Bounds on the charge gap of phthalimide in the Hubbard model

The molecule is C₈H₅NO₂, with the SMILES O=C1NC(=O)c2ccccc21. Its 11 heavy atoms, numbered in that order, have one π orbital each, and the 12 bonds are 1–2–3–4–5, 6–7–8–9–10–11, 2–11, 4–6 and 6–11. The Hamiltonian is H = −t Σ hᵢⱼ + Σ εᵢnᵢ + U Σ nᵢ↑nᵢ↓, where hᵢⱼ = Σσ (c†ᵢσ cⱼσ + h.c.) hops along a bond. Here t = 1 and U = 4, so energies are in units of t. The site energy εᵢ is −1 on oxygens 1 and 5, −3.5 on nitrogen 3, and 0 elsewhere.

E(N) is the lowest energy of this finite lattice model with N π electrons and any spin. We bound Δ = E(13) + E(11) − 2E(12), the model's ionization energy less its electron affinity.

Bounds are rounded outwards (lower ones down, upper ones up). Differences and percentages come from the printed numbers.

The Hückel levels are −4.0868, −2.1472, −1.7746, −1.4888, −1 (twice), 0.1859, 0.7574, 1.3604, 1.4655 and 2.2283, so 12 free electrons close a shell below a gap of 1.1859.

energy | N = 11 | N = 12 | N = 13 | second difference
free electrons | −21.9948 | −22.9948 | −22.8089 | 1.1859
least interaction energy | 0 | 4 | 8 | 0
best determinant found (upper bounds) | −11.539 | −10.339 | −7.468 | 1.671
Lanczos vector (upper bounds) | −12.900 | −11.623 | −8.842 | 1.504

The Lanczos vectors have spins 1/2, 0 and 1/2. To prove Δ > 0, lower bounds on E(11) and E(13) must add up to more than 2×(−11.623) = −23.246. For each N we minimize ⟨H⟩ over moments for which ⟨A†B⟩ is a positive semidefinite matrix and ⟨A†(Σnᵢ − N)⟩ = 0, averaging over the symmetry (1↔5, 2↔4, 6↔11, 7↔10, 8↔9), and verify the dual solution in interval arithmetic. For N = 11 and 13 every multiplet has a member with total Sᶻ = ½, so that is fixed too. Rung 0 draws A and B from 1, cᵢσ, nᵢ, nᵢ↑nᵢ↓, cᵢ↑cᵢ↓ and the spins Sᵢ, and each later rung adds a family, all together with adjoints, spin-rotated images and i ↔ j.

rung | added | most moments | seconds | E(11) ≥ | E(12) ≥ | E(13) ≥ | Δ ≥ | Δ ≤
0 | – | 393 | 0.6 | −19.710 | −18.435 | −14.702 | −11.166 | 15.128
1 | nᵢ↓cᵢ↑ on the 11 atoms | 563 | 1.1 | −13.993 | −12.468 | −9.834 | −0.581 | 3.194
2 | Sᶻᵢcⱼ↑ + S⁻ᵢcⱼ↓ on the 12 bonds | 1278 | 5.5 | −13.453 | −12.018 | −9.313 | 0.480 | 2.294
3 | Sᶻᵢcₖ↑ + S⁻ᵢcₖ↓ on the 17 pairs i, k two bonds apart | 3160 | 54 | −13.287 | −11.865 | −9.199 | 0.760 | 1.988
4 | c†ᵢσ cⱼσ′ and cᵢσ cⱼσ′ on the 12 bonds | 4063 | 90 | −13.281 | −11.858 | −9.186 | 0.779 | 1.974

Rung 2 is the first to prove Δ > 0. By the last, 12 electrons are favoured over both 11 and 13 for every chemical potential between −11.623 + 13.281 = 1.658 and −9.186 + 11.623 = 2.437. The last brackets on the three energies are 0.381, 0.235 and 0.344 wide, which makes that on Δ 1.195 wide, or 79% of the trial states' |Δ|.

Rung 2 gives these bounds when it is told less about the sector.

rung 2 with | E(11) ≥ | E(12) ≥ | E(13) ≥ | Δ ≥ | Δ ≤
no condition on Sᶻ | −13.500 | −12.018 | −9.367 | 0.379 | 2.294
only ⟨Σnᵢ⟩ = N | −13.500 | −12.018 | −9.367 | 0.379 | 2.294

These are some of the last rung's uncertified moments, with the symmetry-averaged trial states' in brackets.

moment | N = 11 | N = 12 | N = 13
⟨n₁⟩ | 1.027 (1.013) | 1.127 (1.129) | 1.273 (1.316)
⟨n₂⟩ | 0.866 (0.833) | 0.968 (0.962) | 1.059 (1.062)
⟨n₃⟩ | 1.602 (1.559) | 1.807 (1.822) | 1.837 (1.836)
⟨n₆⟩ | 0.928 (0.947) | 1.003 (1.002) | 1.108 (1.109)
⟨n₇⟩ | 0.936 (0.962) | 0.999 (0.998) | 1.072 (1.042)
⟨n₈⟩ | 0.943 (0.966) | 1.000 (0.999) | 1.069 (1.053)
Σ⟨nᵢ↑nᵢ↓⟩ | 1.459 (1.514) | 2.035 (2.090) | 2.772 (2.881)